Two strictly correlated electrons in a dome-shaped cloud with a power-law core

In continuous three-dimensional space, two electrons have a density ρ that is the sum of a part ∝ (1 + r²/4)⁻⁵, holding 1, and a part ∝ (1 − r²/16) for r < 4, holding 1. Pairs at distance d repel with w = 1/d. V is the least mean repulsion of any plan, a joint distribution of the two positions with density ρ.

Bounds on the repulsion are rounded outwards (lower ones down, upper ones up). Gaps come from the printed numbers.

The distance is at most r₁ + r₂, with equality on opposite sides of the centre. Its mean is therefore at most ∫rρ ≈ 1·1.358 + 1·2.5 = 3.858, and as w is falling and convex, V ≥ w(∫rρ) ≥ 0.259. Placing the second electron at −r₁ gives V ≤ ∫ρ/(4r) ≤ 0.372. Convexity also makes it best to match small radii with large ones, since swapping partners brings two distances closer together whenever one pair has both larger radii. With N(r) the mean number within r, the optimal plan has N(r₁) = t and N(r₂) = 2 − t, for t uniform in (0, 1). The two radii meet at r = 1.83.

To bound its energy, cut t into K equal slices. Since w is convex, a pair's mean repulsion in a slice is at least w at its mean distance (Jensen), and at most the chord of w there, drawn across all distances that the positions' ranges allow (w at the least, if they are unbounded). For K = 5, with the chords from unrounded radii:
t | inner radius | outer radius | mean distance | repulsion ≥ | ≤
0 to 0.2 | 0 to 0.734 | 3.28 to ∞ | 0.5280 + 3.591 | 0.2427 | 0.3051
0.2 to 0.4 | 0.734 to 1.01 | 2.87 to 3.28 | 0.876 + 3.07 | 0.2534 | 0.2554
0.4 to 0.6 | 1.01 to 1.26 | 2.51 to 2.87 | 1.1364 + 2.6894 | 0.2613 | 0.2632
0.6 to 0.8 | 1.26 to 1.53 | 2.16 to 2.51 | 1.396 + 2.333 | 0.2681 | 0.2701
0.8 to 1 | 1.53 to 1.83 | 1.83 to 2.16 | 1.679 + 1.993 | 0.2723 | 0.2744

Averaging over the slices, with the last upper bound standing for V in gap/V:
K | V ≥ | V ≤ | gap/V | time
1 | 0.259 | 0.547 | 111% | <0.01 s
2 | 0.259 | 0.327 | 26% | <0.01 s
5 | 0.25956 | 0.27364 | 5.4% | 0.01 s
20 | 0.25966 | 0.26164 | 0.76% | 0.04 s
100 | 0.25971 | 0.26018 | 0.18% | 0.2 s
500 | 0.259750 | 0.259823 | 0.028% | 0.9 s

The dual certificate is the Kantorovich potential u, with u′(r) = w′(r + f), where f is the partner's radius, and u(∞) = 0. Then u(r₁) + u(r₂) − w(d) is greatest on the plan, where it equals 0.500, so V = ∫ρu − 0.500. Uncertified values:
r | N(r) | f | w(r + f) | u(r) | u(f)
0.24 | 0.010 | 3.95 | 0.239 | 0.492 | 0.246
0.43 | 0.050 | 3.694 | 0.242 | 0.481 | 0.261
0.65 | 0.149 | 3.40 | 0.247 | 0.468 | 0.279
0.88 | 0.302 | 3.06 | 0.254 | 0.454 | 0.300
1.1 | 0.471 | 2.74 | 0.260 | 0.439 | 0.321
1.3 | 0.628 | 2.46 | 0.266 | 0.425 | 0.341
1.5 | 0.777 | 2.20 | 0.270 | 0.411 | 0.359
1.7 | 0.915 | 1.967 | 0.273 | 0.396 | 0.376
1.9 | 1.044 | 1.76 | 0.273 | 0.381 | 0.392
2.3 | 1.282 | 1.42 | 0.269 | 0.352 | 0.417
2.9 | 1.614 | 0.991 | 0.257 | 0.310 | 0.447
3.4 | 1.852 | 0.648 | 0.247 | 0.279 | 0.468